Sum-rule bounds on the π polarizability of 1,3,5-triazine

1,3,5-Triazine, C₃H₃N₃, is the planar ring N–CH–N–CH–N–CH, numbered 1 to 6 in that order. The ring atoms lie on a circle in the yz plane, with z pointing from its centre to N1 and numbers increasing from +z towards +y, and outside bonds are radial. Its bonds, and their symmetric copies, are N1–C2 = 1.33 and C–H = 1.09 Å. Ĥ is the Coulomb Hamiltonian of 6 π electrons (36 more are frozen) in 6 orbitals: π₁² π₂² π₃² of Hartree–Fock (RHF) in cc-pVDZ, and the 3 virtual π combinations closest to the STO-3G space. Its rounded integrals define a finite-basis problem, not the continuum one. Energies are in Eh, with totals counted from E(RHF) = −278.705 Eh. The Fock levels are π₁ −0.603, π₂ −0.428, π₃ −0.428, π₄ 0.182, π₅ 0.182 and π₆ 0.414. Percentages are uncertified weights of vectors in excitations i → a of the RHF determinant (only the largest are listed).

ψ is the lowest of 95 ¹A₁ states (in C₂v). An excited state n, at ω above it, has strength s = |⟨n|Z|ψ⟩|², where Z sums the electrons' coordinates. Bound α_zz = 2Σs/ω in atomic units, from the sums m_k = Σsωᵏ, which are expectation values in ψ, and a sharp floor under ω. Bounds are rounded outwards. Widths are taken from the printed bounds; other table entries, intermediate steps and diagnostics use unrounded values.

Z takes ψ into 94 excited ¹A₁ states, as 45% π₂ → π₄ and 45% π₃ → π₅. The lowest (26% π₁ → π₅) has ω ≥ Δ = 0.391. Both ψ and Δ come from an untimed diagonalization, and are then verified. The sums are m₀ = 3.85378, m₁ = 1.77059, m₂ = 0.833957 and m₃ = 0.412480. Putting every ω at Δ gives Unsöld's α_zz ≤ 2m₀/Δ = 7.7076/0.391 ≈ 19.8. The mean is a₁ = m₁/m₀ = 0.45944, so by convexity α_zz ≥ 7.7076/0.45944 ≈ 16.77. With the variance b₁² = m₂/m₀ − a₁² ≈ 0.00531, the worst case is a 2×2 matrix with elements a₁, b₁ and a* that has one level at Δ. That needs a* = 0.391 + 0.00531/(0.45944 − 0.391) ≈ 0.4686, so α_zz ≤ 7.7076/(0.45944 − 0.00531/0.4686) ≈ 17.21. From m₃ the true element is a₂ ≈ 0.9729, and 7.7076/(0.45944 − 0.00531/0.9729) ≈ 16.977 is a lower bound again. In general the sums through m_2k fix k Lanczos steps, and α_zz = 2m₀/(a₁ − b₁²/(a₂ − b₂²/…)). As the derivatives of 1/ω alternate in sign, this is too low when cut off after a_k (Gauss), and too high when closed by the a* that puts a pole at Δ (Radau):
k | a_k | b_k | a* | α_zz ≥ | ≤ | width/middle
1 | 0.4594 | 0.07289 | 0.4686 | 16.77 | 17.21 | 2.6%
2 | 0.9729 | 0.2127 | 0.4807 | 16.977 | 17.000 | 0.14%
3 | 1.079 | 0.4912 | 0.7945 | 16.9869 | 16.9908 | 0.023%

The 3 steps take 0.4 ms. At k = 2, Gauss puts the rounded strengths 3.781 at 0.449 and 0.073 at 0.983, and Radau 0.564 at 0.391, 3.241 at 0.462 and 0.049 at 1.060. The uncertified spectrum's main lines are 0.193 at 0.391 (26% π₁ → π₅), 3.55 at 0.452 (40% π₃ → π₅) and 0.0508 at 0.967 (19% π₂ π₃ → π₄ π₆). Radau's pole at Δ gives 17% of its bound, and the real level 5.8% of α_zz. The upper side has 44% of the unrounded slack. The oscillator strengths sum to 2m₁ = 3.54, against 6 active electrons.

At a frequency ν < 0.391, 2/ω becomes 1/(ω − ν) + 1/(ω + ν). At k = 3, the ν² coefficient of α_zz lies in [83.83, 84.10], and α_zz(ν) in:
ν | k = 1 | k = 2 | k = 3
0.12 | [18.00, 18.65] | [18.272, 18.315] | [18.2873, 18.2963]
0.23 | [22.3, 24.3] | [22.96, 23.15] | [23.006, 23.059]
0.35 | [39.9, 64.5] | [42.9, 47.5] | [43.3, 45.2]